From density inequalities to an energy bound: Pt⁸⁺

The platinum ion Pt⁸⁺ has 70 electrons and a fixed nucleus, with H = Σᵢ(−½∇ᵢ² − 78/rᵢ) + W (continuum, nonrelativistic, atomic units), where W sums 1/rᵢⱼ over 2415 pairs. A state with density ρ has kinetic energy T ≥ K∫ρ^(5/3) with K = 2.235 (Lieb–Thirring, with Frank, Hundertmark, Jex and Nam's constant), and ⟨W⟩ ≥ D(ρ) − C∫ρ^(4/3) with C = 1.68 (Lieb–Oxford), where D is the Hartree energy. Use them to bound Pt⁸⁺'s lowest energy E.

Bounds are rounded outwards (lower ones down, upper ones up). Gaps and percentages come from the printed numbers.

The Hartree–Fock determinant [Xe] 4f¹⁴ 5d² ³F gives E ≤ −17314. It has T = 17315 against K∫ρ^(5/3) = 12848, and a repulsion 327 below its Hartree energy against the allowance C∫ρ^(4/3) = 715 (ρ spherically averaged). So Lieb–Thirring gives away 4467, or 26% of T, and Lieb–Oxford 388.

Without W, Lieb–Thirring gives E ≥ −1.471 × 78² × 70^(1/3) ≥ −36884, where the exact shells give −78²(2/2 + 8/8 + 18/18 + 32/32 + 10/50) ≥ −25553. To keep W, use D(ρ) ≥ ∫Vρ − D(σ), which drops D(ρ − σ) ≥ 0. Here σ is a sum of Gaussians of charges q and radii a, with the potential V = Σq erf(r/a)/r. Then E ≥ 70μ − D(σ) + ∫min[Kρ^(5/3) − Cρ^(4/3) − (78/r − V + μ)ρ], minimized over ρ at each point. With (q, a) = (1.6, 0.0097), (8.9, 0.046), (25.4, 0.15), (33.4, 0.45) and μ = −7.1, E ≥ −26595. That is still 1042 below the bare shells.

Instead, apply Lieb–Thirring only to a share ε of T, just to tame the concave term, and keep the rest exact. As f(ρ) = εKρ^(5/3) − Cρ^(4/3) ≥ −C²ρ/(4εK), that costs about εT + 70C²/(4εK) = 17315ε + 22.1/ε, which suggests ε ≈ 0.036. The full bound is best at ε = 0.035, which leaves 70 electrons in h = −0.4825∇² − 78/r + V − C²/(0.14K), a shift of about 9.02. Then (q, a) = (1.2, 0.011), (5, 0.043), (15.8, 0.12), (32.9, 0.36), (14.9, 0.86) gives D(σ) ≤ 6647.65 (the unrounded sum of self-energies near 52.2, 232, 830, 1199, 103 and cross terms near 153, 178, 124, 23.5, 699, 512, 97.6, 1546, 306, 593) and, per electron, the lower bounds 1s² −2698.82, 2s² −456.83, 2p⁶ −438.73, 3s² −115.74, 3p⁶ −107.35, 3d¹⁰ −91.71, 4s² −34.00, 4p⁶ −30.48, 4d¹⁰ −24.04, 5s² −15.86, 4f¹⁴ −15.60, 5p⁶ −14.74, 5d² −12.93, so E ≥ −11592.06 − 6647.65 ≥ −18240.

A better line under f is a tangent to its convex envelope g, taken at the local value of σ: f(ρ) ≥ g(σ) + g′(σ)(ρ − σ). For ε = 0.051, g = f above ρ = (C/(2εK))³ = 400, where the determinant has about 19 electrons. Now h = −0.4745∇² − 78/r + V + g′(σ), with (q, a) = (0.16, 0.0057), (1.2, 0.013), (5.2, 0.046), (15.1, 0.12), (32.9, 0.35), (15.3, 0.85). The tables give its terms at a few radii (adding V's parts as rounded), and then its filled levels beside the unscreened ones.

r | σ | V | g′(σ)
0.01 | 72300 | 16 + 87 + 126 + 142 + 106 + 20 = 497 | 236
0.03 | 8360 | 5 + 40 + 112 + 139 + 106 + 20 = 422 | 32.8
0.1 | 1000 | 2 + 12 + 52 + 115 + 103 + 20 = 304 | −3.40
0.3 | 73.1 | 0.5 + 4.0 + 17.3 + 50.3 + 84.9 + 19.5 = 176.5 | −6.19
1 | 1.16 | 0.2 + 1.2 + 5.2 + 15.1 + 32.9 + 13.8 = 68.4 | −6.19
3 | under 0.001 | 0.05 + 0.40 + 1.73 + 5.03 + 10.97 + 5.10 = 23.28 | −6.19

subshell | electrons | −78²/(1.898n²) | determinant's orbital energy | level ≥
1s | 2 | −3205 | −2641 | −2587.51
2s | 2 | −801 | −449 | −442.68
2p | 6 | −801 | −431 | −427.27
3s | 2 | −356 | −110 | −111.36
3p | 6 | −356 | −102 | −103.90
3d | 10 | −356 | −86.3 | −89.64
4s | 2 | −200 | −28.0 | −30.84
4p | 6 | −200 | −24.3 | −27.54
4d | 10 | −200 | −17.6 | −21.36
4f | 14 | −200 | −8.53 | −13.01
5s | 2 | −128 | −8.01 | −12.99
5p | 6 | −128 | −6.64 | −11.91
5d | 2 | −128 | −4.71 | −10.13

With D(σ) ≤ 6707.19 (the unrounded sum of self-energies near 1.79, 44.2, 235, 758, 1234, 110 and cross terms near 15.3, 20.3, 22.7, 17.0, 3.25, 147, 169, 127, 24.4, 689, 547, 105, 1515, 304, 618) and ∫[σg′(σ) − g(σ)] ≤ 248.59, E ≥ −11106.88 − 6707.19 − 248.59 ≥ −18063. Other shares, with σ refitted, give:

ε | constant shift: E ≥ | tangent: E ≥ | gain
0.01 | −19374 | −19372 | 2
0.03 | −18254 | −18164 | 90
0.1 | −19101 | −18207 | 894
0.2 | −21350 | −18691 | 2659

Evaluating each step in the determinant splits the gap (uncertified):

step | constant, ε = 0.035 | tangent, ε = 0.051
Lieb–Oxford | 388 | 388
Lieb–Thirring on εT | 156 | 228
replacing f by a line | 366 | 122
D(ρ − σ) | 1 | 1
the rest (orbital relaxation, mesh and rounding) | 15 | 10

The pointwise, constant and tangent bounds miss the determinant by 54%, 5.3% and 4.3% of its energy. In the last, Lieb–Oxford causes 52% of the gap. The bound −18063 closes 91% of the bare shells' gap. Onsager's smearing, which needs no share of T, gives the best bound, E ≥ −17630. The pointwise, constant and tangent bounds took 0.5, 1 and 7 seconds, but the constant one started from the σ of Onsager's bound, which took 6.